Three bosons in a harmonic trap with a barrier, in one dimension

Three bosons (ħ = m = 1) move in the continuum on the whole line, in the potential v(x) = 0.125x² + 3 exp(−x²). They have the Rydberg-dressed repulsion w(r) = 2/[1 + r⁶]. E is the lowest level, and E′ the second level.

Bounds, including those on orbital energies, are rounded outwards (lower ones down, upper ones up). Gaps come from the printed numbers.

Cutting the line at ±8 with Neumann conditions can only lower E, and v ≥ 8.000 outside. With one, two or three particles out there, their repulsion dropped and the rest bounded as below, the energy is at least 2.186 + 8.000 = 10.186, 1.080 + 2 × 8.000 = 17.080 or 3 × 8.000 = 24.000. So a lower bound for |x| < 8 holds on the whole line, up to 10.186.

Inside the cuts, orbitals 1 to 5 have energies of at least 1.080, 1.102, 2.038, 2.131, 2.873. Dropping w gives E ≥ 3 × 1.080 = 3.240.

A preliminary trial state gives E ≤ 4.3. Bazley's inequality w ≥ P[P(w + c)⁻¹P]⁻¹P − c holds for any projection P and shift c > 0. If P keeps the orbital products with energy under the cutoff 4.3 + 3c, all others stay at or above 4.3, and a finite matrix gives the bound. Projected singly, the pairs in the orbitals (1,1,1), even or odd under exchange, would trade means for harmonic means:
pair | number | ⟨w⟩ | 1/⟨1/(w + 0.3)⟩ − 0.3
(1,1) even | 3 | 0.680 | 0.170
First order is about 3.240 + 3 × 0.680 ≈ 5.280. The cutoff 5.2 keeps 15 states and gives 4.078. The best trial state's main configurations in the first eight orbitals have these uncertified weights.
orbitals | energy | in that matrix's lowest state | in the best trial state
(1,1,1) | 3 × 1.080 = 3.240 | 0.6967 | 0.6087
(1,2,2) | 1.080 + 2 × 1.102 = 3.284 | 0.2365 | 0.1943
(2,2,5) | 2 × 1.102 + 2.873 = 5.077 | 0.0207 | 0.0504
(1,1,5) | 2 × 1.080 + 2.873 = 5.033 | 0.0165 | 0.0455
(2,3,4) | 1.102 + 2.038 + 2.131 = 5.271 | left out | 0.0358
(1,3,3) | 1.080 + 2 × 2.038 = 5.156 | 0.0051 | 0.0208
(1,4,4) | 1.080 + 2 × 2.131 = 5.342 | left out | 0.0166
all others | – | 0.0245 | 0.0279

Rayleigh–Ritz with walls at ±8 gives upper bounds, and gaps are relative to w's effect, 1.05.
c | cutoff | Neumann states | lower | upper | gap | time
0.3 | 5.2 | 15 | 4.07 | 4.44 | 35% | 70 ms
0.7 | 6.4 | 40 | 4.252 | 4.307 | 5.2% | 70 ms
1.5 | 8.8 | 117 | 4.284 | 4.296 | 1.1% | 90 ms
3 | 13.3 | 471 | 4.2891 | 4.2948 | 0.54% | 0.29 s
5 | 19.3 | 1341 | 4.2917 | 4.2941 | 0.23% | 1.6 s
At the fixed cutoff 13.3, c = 0.15 gives 4.2754, c = 1.5 gives 4.2859, c = 3 gives 4.2891 and c = 3.3 gives only the omitted states' 13.3 − 3 × 3.3 = 3.4. Altogether 4.2917 ≤ E ≤ 4.2941.

The same method encloses the other states.
state | bound without w (inside the cuts) | main orbitals and weight | lower | upper | minus E
second level | 3.262 | (2,2,2), 58% | 4.3758 | 4.3783 | [0.0817, 0.0866]
third level | 3.284 | (2,2,3), 36% | 5.1272 | 5.1292 | [0.8331, 0.8375]

Other repulsions give:
w | E | E′ − E
0.2/[1 + r⁶] | [3.38558, 3.38566] | [0.04591, 0.04607]
0.5/[1 + r⁶] | [3.57637, 3.57680] | [0.05220, 0.05306]
1/[1 + r⁶] | [3.8609, 3.8626] | [0.0627, 0.0661]
3/[1 + r⁶] | [4.547, 4.558] | [0.080, 0.102]